From density inequalities to an energy bound: U⁸⁺

The uranium ion U⁸⁺ has 84 electrons and a fixed nucleus, with H = Σᵢ(−½∇ᵢ² − 92/rᵢ) + W (continuum, nonrelativistic, atomic units), where W sums 1/rᵢⱼ over 3486 pairs. A state with density ρ has kinetic energy T ≥ K∫ρ^(5/3) with K = 2.235 (Lieb–Thirring, with Frank, Hundertmark, Jex and Nam's constant), and ⟨W⟩ ≥ D(ρ) − C∫ρ^(4/3) with C = 1.68 (Lieb–Oxford), where D is the Hartree energy. Use them to bound U⁸⁺'s lowest energy E.

Bounds are rounded outwards (lower ones down, upper ones up). Gaps and percentages come from the printed numbers.

The Hartree–Fock determinant [Xe] 4f¹⁴ 5d¹⁰ 5f 6s² 6p³ ⁵F gives E ≤ −25650. It has T = 25650 against K∫ρ^(5/3) = 19088, and a repulsion 428 below its Hartree energy against the allowance C∫ρ^(4/3) = 937 (ρ spherically averaged). So Lieb–Thirring gives away 6562, or 26% of T, and Lieb–Oxford 509.

Without W, Lieb–Thirring gives E ≥ −1.471 × 92² × 84^(1/3) ≥ −54528, where the exact shells give −92²(2/2 + 8/8 + 18/18 + 32/32 + 24/50) ≥ −37919. To keep W, use D(ρ) ≥ ∫Vρ − D(σ), which drops D(ρ − σ) ≥ 0. Here σ is a sum of Gaussians of charges q and radii a, with the potential V = Σq erf(r/a)/r. Then E ≥ 84μ − D(σ) + ∫min[Kρ^(5/3) − Cρ^(4/3) − (92/r − V + μ)ρ], minimized over ρ at each point. With (q, a) = (2, 0.0095), (11.3, 0.046), (30.8, 0.15), (38.8, 0.45) and μ = −7.2, E ≥ −38958. That is still 1039 below the bare shells.

Instead, apply Lieb–Thirring only to a share ε of T, just to tame the concave term, and keep the rest exact. As f(ρ) = εKρ^(5/3) − Cρ^(4/3) ≥ −C²ρ/(4εK), that costs about εT + 84C²/(4εK) = 25650ε + 26.5/ε, which suggests ε ≈ 0.032. The full bound is best at ε = 0.031, which leaves 84 electrons in h = −0.4845∇² − 92/r + V − C²/(0.124K), a shift of about 10.2. Then (q, a) = (1.2, 0.0093), (5.1, 0.036), (15.5, 0.099), (36.1, 0.28), (25.3, 0.81) gives D(σ) ≤ 9736.72 (the unrounded sum of self-energies near 61.8, 288, 968, 1857, 315 and cross terms near 186, 211, 174, 42.3, 847, 736, 180, 2126, 542, 1203) and, per electron, the lower bounds 1s² −3790.41, 2s² −663.43, 2p⁶ −641.08, 3s² −175.77, 3p⁶ −165.06, 3d¹⁰ −145.18, 4s² −53.58, 4p⁶ −48.74, 4d¹⁰ −39.79, 4f¹⁴ −27.52, 5s² −22.17, 5p⁶ −20.33, 5d¹⁰ −17.13, 6s² −14.53, 6p⁴ −13.97, so E ≥ −17153.20 − 9736.72 ≥ −26890.

A better line under f is a tangent to its convex envelope g, taken at the local value of σ: f(ρ) ≥ g(σ) + g′(σ)(ρ − σ). For ε = 0.046, g = f above ρ = (C/(2εK))³ = 545, where the determinant has about 22 electrons. Now h = −0.477∇² − 92/r + V + g′(σ), with (q, a) = (0.15, 0.0048), (1.2, 0.011), (5.3, 0.039), (15.2, 0.1), (36.4, 0.28), (24.8, 0.8). The tables give its terms at a few radii (adding V's parts as rounded), and then its filled levels beside the unscreened ones.

r | σ | V | g′(σ)
0.01 | 92100 | 15 + 96 + 150 + 171 + 147 + 35 = 614 | 248
0.03 | 11800 | 5 + 40 + 128 + 167 + 146 + 35 = 521 | 37.8
0.1 | 1300 | 1 + 12 + 53 + 128 + 141 + 35 = 370 | −4.04
0.3 | 102 | 0.5 + 4.0 + 17.7 + 50.7 + 105.6 + 33.4 = 211.9 | −6.86
1 | 1.82 | 0.1 + 1.2 + 5.3 + 15.2 + 36.4 + 22.9 = 81.1 | −6.86
3 | under 0.001 | 0.05 + 0.40 + 1.77 + 5.07 + 12.13 + 8.27 = 27.69 | −6.86

subshell | electrons | −92²/(1.908n²) | determinant's orbital energy | level ≥
1s | 2 | −4436 | −3721 | −3652.68
2s | 2 | −1109 | −655 | −645.59
2p | 6 | −1109 | −633 | −626.41
3s | 2 | −493 | −171 | −170.91
3p | 6 | −493 | −160 | −161.36
3d | 10 | −493 | −140 | −143.08
4s | 2 | −277 | −47.4 | −49.97
4p | 6 | −277 | −42.4 | −45.45
4d | 10 | −277 | −33.1 | −36.86
4f | 14 | −277 | −20.3 | −24.93
5s | 2 | −177 | −13.8 | −18.87
5p | 6 | −177 | −11.8 | −17.11
5d | 10 | −177 | −8.15 | −13.99
6s | 2 | −123 | −4.85 | −11.31
6p | 4 | −123 | −4.29 | −10.76

With D(σ) ≤ 9781.14 (the unrounded sum of self-energies near 1.87, 52.2, 287, 922, 1888, 307 and cross terms near 16.9, 22.8, 25.7, 22.0, 5.25, 177, 205, 176, 42.0, 847, 770, 185, 2100, 528, 1202) and ∫[σg′(σ) − g(σ)] ≤ 334.24, E ≥ −16532.00 − 9781.14 − 334.24 ≥ −26648. Other shares, with σ refitted, give:

ε | constant shift: E ≥ | tangent: E ≥ | gain
0.01 | −28134 | −28129 | 5
0.02 | −27068 | −27008 | 60
0.09 | −28017 | −26831 | 1186
0.2 | −31667 | −27606 | 4061

Evaluating each step in the determinant splits the gap (uncertified):

step | constant, ε = 0.031 | tangent, ε = 0.046
Lieb–Oxford | 509 | 509
Lieb–Thirring on εT | 203 | 302
replacing f by a line | 510 | 173
D(ρ − σ) | 2 | 2
the rest (orbital relaxation, mesh and rounding) | 16 | 12

The pointwise, constant and tangent bounds miss the determinant by 52%, 4.8% and 3.9% of its energy. In the last, Lieb–Oxford causes 51% of the gap. The bound −26648 closes 92% of the bare shells' gap. Onsager's smearing, which needs no share of T, gives the best bound, E ≥ −26064. The pointwise, constant and tangent bounds took 0.4, 1 and 6 seconds, but the constant one started from the σ of Onsager's bound, which took 6.